Sum-rule bounds on the polarizability of GaCl

GaCl has a bond of 2.24 Å, with z pointing from Ga to Cl. Ĥ is the Coulomb Hamiltonian of 8 electrons (40 more are frozen) in 8 orbitals: 11σ² 5π⁴ 12σ² of Hartree–Fock (RHF) in aug-cc-pVDZ, and the 4 virtual combinations spanning their coupled response to an electric field along z. Its rounded integrals define a finite-basis problem, not the continuum one. Energies are in Eh, with totals counted from E(RHF) = −2382.798 Eh. The Fock levels are 11σ −0.541 (58% on Cl), 5π −0.442 (96% on Cl), 12σ −0.355 (74% on Ga), v₁ 0.113, v₂ 0.159 and v₃ 0.335. Percentages are uncertified weights of orbitals on atoms and, below, of vectors in excitations i → a of the RHF determinant (only the largest are listed).

ψ is the lowest of 492 ¹A₁ states (in C₂v). An excited state n, at ω above it, has strength s = |⟨n|Z|ψ⟩|², where Z sums the electrons' coordinates. Bound α_zz = 2Σs/ω in atomic units, from the sums m_k = Σsωᵏ, which are expectation values in ψ, and a sharp floor under ω. Bounds are rounded outwards. Widths are taken from the printed bounds; other table entries, intermediate steps and diagnostics use unrounded values.

Z takes ψ into 491 excited ¹A₁ states, as 58% 12σ → v₁, 28% 5π → v₂ and 5.4% 11σ → v₃. The lowest (97% 12σ → v₁) has ω ≥ Δ = 0.283. Both ψ and Δ come from an untimed diagonalization, and are then verified. The sums are m₀ = 10.4097, m₁ = 3.77225, m₂ = 1.52704 and m₃ = 0.724836. Putting every ω at Δ gives Unsöld's α_zz ≤ 2m₀/Δ = 20.819/0.283 ≈ 73.6. The mean is a₁ = m₁/m₀ = 0.36238, so by convexity α_zz ≥ 20.819/0.36238 ≈ 57.4. With the variance b₁² = m₂/m₀ − a₁² ≈ 0.01538, the worst case is a 2×2 matrix with elements a₁, b₁ and a* that has one level at Δ. That needs a* = 0.283 + 0.01538/(0.36238 − 0.283) ≈ 0.477, so α_zz ≤ 20.819/(0.36238 − 0.01538/0.4767) ≈ 63.1. From m₃ the true element is a₂ ≈ 0.7089, and 20.819/(0.36238 − 0.01538/0.7089) ≈ 61.1 is a lower bound again. In general the sums through m_2k fix k Lanczos steps, and α_zz = 2m₀/(a₁ − b₁²/(a₂ − b₂²/…)). As the derivatives of 1/ω alternate in sign, this is too low when cut off after a_k (Gauss), and too high when closed by the a* that puts a pole at Δ (Radau):
k | a_k | b_k | a* | α_zz ≥ | ≤ | width/middle
1 | 0.3624 | 0.1240 | 0.4767 | 57.4 | 63.1 | 9.5%
2 | 0.7089 | 0.3767 | 0.8940 | 61.1 | 62.3 | 1.9%
3 | 1.194 | 0.4491 | 0.9553 | 61.90 | 62.13 | 0.37%
4 | 1.436 | 0.6983 | 1.297 | 62.035 | 62.094 | 0.095%
5 | 2.056 | 0.9148 | 1.385 | 62.067 | 62.086 | 0.031%

The 5 steps take 1 ms. At k = 2, Gauss puts the rounded strengths 9.44 at 0.323 and 0.97 at 0.749, and Radau 6.65 at 0.283, 3.67 at 0.486 and 0.09 at 1.196. The uncertified spectrum's main lines are 6.10 at 0.283 (97% 12σ → v₁), 1.59 at 0.379 (76% 5π → v₂) and 1.80 at 0.493 (61% 12σ → v₃). Radau's pole at Δ gives 75% of its bound, and the real level 69% of α_zz. The upper side has 15% of the unrounded slack. The oscillator strengths sum to 2m₁ = 7.54, against 8 active electrons.

For comparison, coupled Hartree–Fock with all electrons and all of aug-cc-pVDZ gives α_zz = 60.5 (uncertified). At a frequency ν < 0.283, 2/ω becomes 1/(ω − ν) + 1/(ω + ν). At k = 5, the ν² coefficient of α_zz lies in [635.6, 638.7], and α_zz(ν) in:
ν | k = 1 | k = 2 | k = 5
0.085 | [60.7, 68.5] | [65.5, 67.4] | [67.068, 67.118]
0.17 | [73.6, 93.7] | [83.7, 90.9] | [89.51, 89.93]
0.25 | [109, 252] | [149, 235] | [210, 226]

Changing Ga–Cl from 2.24 Å, with new orbitals:
Ga–Cl | Δ | m₀ | a₁ | b₁ | α_zz at k = 1 | at k = 5
1.90 Å | 0.280 | 9.557 | 0.3963 | 0.144 | [48.2, 54.5] | [53.686, 53.701]
2.60 Å | 0.262 | 11.07 | 0.3239 | 0.123 | [68.3, 75.4] | [73.774, 73.802]
3.00 Å | 0.211 | 11.45 | 0.2866 | 0.136 | [79.8, 93.1] | [89.543, 89.627]
3.60 Å | 0.142 | 11.44 | 0.2483 | 0.155 | [92.1, 125.2] | [116.23, 116.51]

So α_zz rises at each step from 1.90 Å to 3.60 Å.